The 5dσ level of NeN¹⁶⁺ at R = 3 bohr

An electron in ℝ³ has H = −½Δ − 10/r_A − 7/r_B in atomic units, with A and B fixed 3 apart. In ξ = (r_A+r_B)/3 and η = (r_B−r_A)/3, 5dσ has axial angular momentum m = 0, 2 nodes in ξ and 2 nodes in η. We enclose the 5dσ eigenvalue E.

Bounds are rounded outwards (lower ones down, upper ones up). Gaps and percentages come from the printed numbers, unless stated otherwise.

At R = 0 the level is the 5d state of charge 17, at −289/50. 3sσ, 4pσ and 5dσ never cross, so at large R they end at −50/9 (n = 3 on A), −25/8 (n = 4 on A) and −49/18 (n = 3 on B), 5dσ with parabolic numbers n₁ = 2, n₂ = 0.

With E = −(2/9)p², 2r_Ar_B(H−E) splits into
X = −∂(ξ²−1)∂ + p²(ξ²−1) − 51ξ on ξ > 1 and Y = −∂(1−η²)∂ + p²(1−η²) − 9η on |η| < 1.
Let α be X's third eigenvalue, and β Y's third. Both grow with p, and they cancel at the p of 5dσ. So any p and λ with α ≥ λ ≥ −β prove E ≥ −(2/9)p², and the reverse inequalities prove the reverse.

For a lower bound take p = 4.77 and λ = −17, and put ν = 51/2p = 850/159 and x = 9.54(ξ−1). Expand in Laguerre functions, f = e^(−x/2) Σ cₖLₖ(x). X is the diagonal 19.08(k+1/2) − ν(ν−1) − 51, plus D†D with D = x d/dx + x/2 − 691/159. D†D is a sum of squares that link neighbouring k. Dropping the squares that reach k ≥ 5 can only lower X + 17. It leaves a diagonal tail ≥ 47.7 and this form, exact in the proof and rounded here:
−47.69c₀² − 28.61c₁² − 9.533c₂² + 9.547c₃² + 28.63c₄² + (4.346c₀ + c₁)² + (3.346c₁ + 2c₂)² + (2.346c₂ + 3c₃)² + (1.346c₃ + 4c₄)².
Gaussian elimination, here and below on the exact form, gives the pivots −28.8 (c₀), −15.8 (c₁), 2.81 (c₂), 2.74 (c₃), 34.1 (c₄). Each negative one counts an eigenvalue under λ, and with 2 negative pivots, α ≥ −17.

On series Σ (2l+1)uₗPₗ(η) of Legendre polynomials, Y − 17 has the form Σ [(2l+1)(l²+l−26)uₗ² + 9(l+1)(uₗ−uₗ₊₁)² + 22.7529(l+1)(l+2)(uₗ−uₗ₊₂)²/(2l+3)]. Dropping the squares that reach l ≥ 8 leaves a tail ≥ 46 and this symmetric 8×8 band matrix:
l | diagonal | to l+1 | to l+2 | pivot
0 | −1.831 | −9 | −15.17 | −1.83
1 | −17.70 | −18 | −27.30 | 26.5
2 | −0.8264 | −27 | −39.00 | 4.31
3 | 42.87 | −36 | −50.56 | −211
4 | 128.1 | −45 | −62.05 | 62.6
5 | 267.1 | −54 | −73.51 | 106
6 | 387.1 | −63 | – | 92.9
7 | 586.5 | – | – | 218
With 2 negative pivots, β ≥ 17 and E ≥ −(2/9)(4.77)² ≥ −5.057.

For an upper bound keep every square, but set the coefficients with k ≥ 5 or l ≥ 8 to zero, which can only raise α and β. At p = 4.74, λ = −17.1 and ν = 425/79, X + 17.1 gives
−47.98c₀² − 29.02c₁² − 10.06c₂² + 8.898c₃² + 27.86c₄² + (4.380c₀ + c₁)² + (3.380c₁ + 2c₂)² + (2.380c₂ + 3c₃)² + (1.380c₃ + 4c₄)² + (0.3797c₄)²,
with pivots −28.8 (c₀), −15.9 (c₁), 2.47 (c₂), −0.842 (c₃), 80.2 (c₄), so α < −17.1. Y − 17.1 gives Σ [(2l+1)(l²+l−26.1)uₗ² + 9(l+1)(uₗ−uₗ₊₁)² + 22.4676(l+1)(l+2)(uₗ−uₗ₊₂)²/(2l+3)]:
l | diagonal | to l+1 | to l+2 | pivot
0 | −2.122 | −9 | −14.98 | −2.12
1 | −18.34 | −18 | −26.96 | 19.8
2 | −2.006 | −27 | −38.52 | −0.789
3 | 41.19 | −36 | −49.93 | 1548
4 | 125.9 | −45 | −61.28 | 51.3
5 | 264.4 | −54 | −72.59 | 63.6
6 | 468.9 | −63 | – | −84.6
7 | 751.2 | – | – | 1483
With 3 negative pivots, β < 17.1 and E < −4.992.

Keeping N Laguerre and L Legendre terms, and tuning p, gives these bounds on E. The spreads are the distances between the two bounds on α, and on β, at the true p.
N | L | α spread | β spread | lower | upper | gap/(−E) | time
0 | 0 | – | – | −9.49 | none | – | 5 ms
4 | 4 | 0.2 | 9 | −5.78 | −4.67 | 22% | 8 ms
4 | 6 | 0.2 | 1 | −5.15 | −4.97 | 3.6% | 7 ms
5 | 8 | 0.0002 | 0.1 | −5.0277 | −5.0177 | 0.20% | 8 ms
5 | 10 | 0.0002 | 0.001 | −5.01878 | −5.01865 | 0.0026% | 7 ms
6 | 12 | 4×10⁻⁷ | 4×10⁻⁶ | −5.01866527 | −5.01866482 | 9.0×10⁻⁶% | 8 ms
The first row, with no squares, solves 10p + 25.5/p − 650.25/p² = 54. With long cuts but one whole group of squares omitted, the bound is −6.42 without p²(1−η²) (28% too low), −5.89 without D†D (17% too low) and −5.52 without 9(1−η) (10% too low).

Uncertified, the eigenfunctions of X and Y for 5dσ have ⟨ξ⟩ = 1.565, ⟨ξ²⟩ = 2.674, ⟨η⟩ = 0.476 and ⟨η²⟩ = 0.480. So ⟨1/r_A⟩ = (2/3)(1.565 + 0.476)/(2.674 − 0.480) = 0.620, ⟨1/r_B⟩ = (2/3)(1.565 − 0.476)/(2.674 − 0.480) = 0.331. Their unrounded values give ⟨−½Δ⟩ = 3.50 and, by the virial theorem, dE/dR = 0.51.

Changing the number of ξ nodes from 2, cuts that reach a gap of 0.01% before rounding give:
level | ξ, η nodes | p | N | L | E
3dσ | 0, 2 | 8.2 | 3 | 13 | [−15.093, −15.091]
4dσ | 1, 2 | 5.9 | 4 | 11 | [−7.8486, −7.8483]
5dσ | 2, 2 | 4.8 | 5 | 10 | [−5.0188, −5.0186]
6dσ | 3, 2 | 3.9 | 6 | 9 | [−3.4472, −3.4470]
7dσ | 4, 2 | 3.4 | 8 | 8 | [−2.5341, −2.5339]
Written as −289/(2(n−δ)²), their midpoints have the quantum defects δ ≈ −0.094, −0.291, −0.366, −0.475 and −0.551.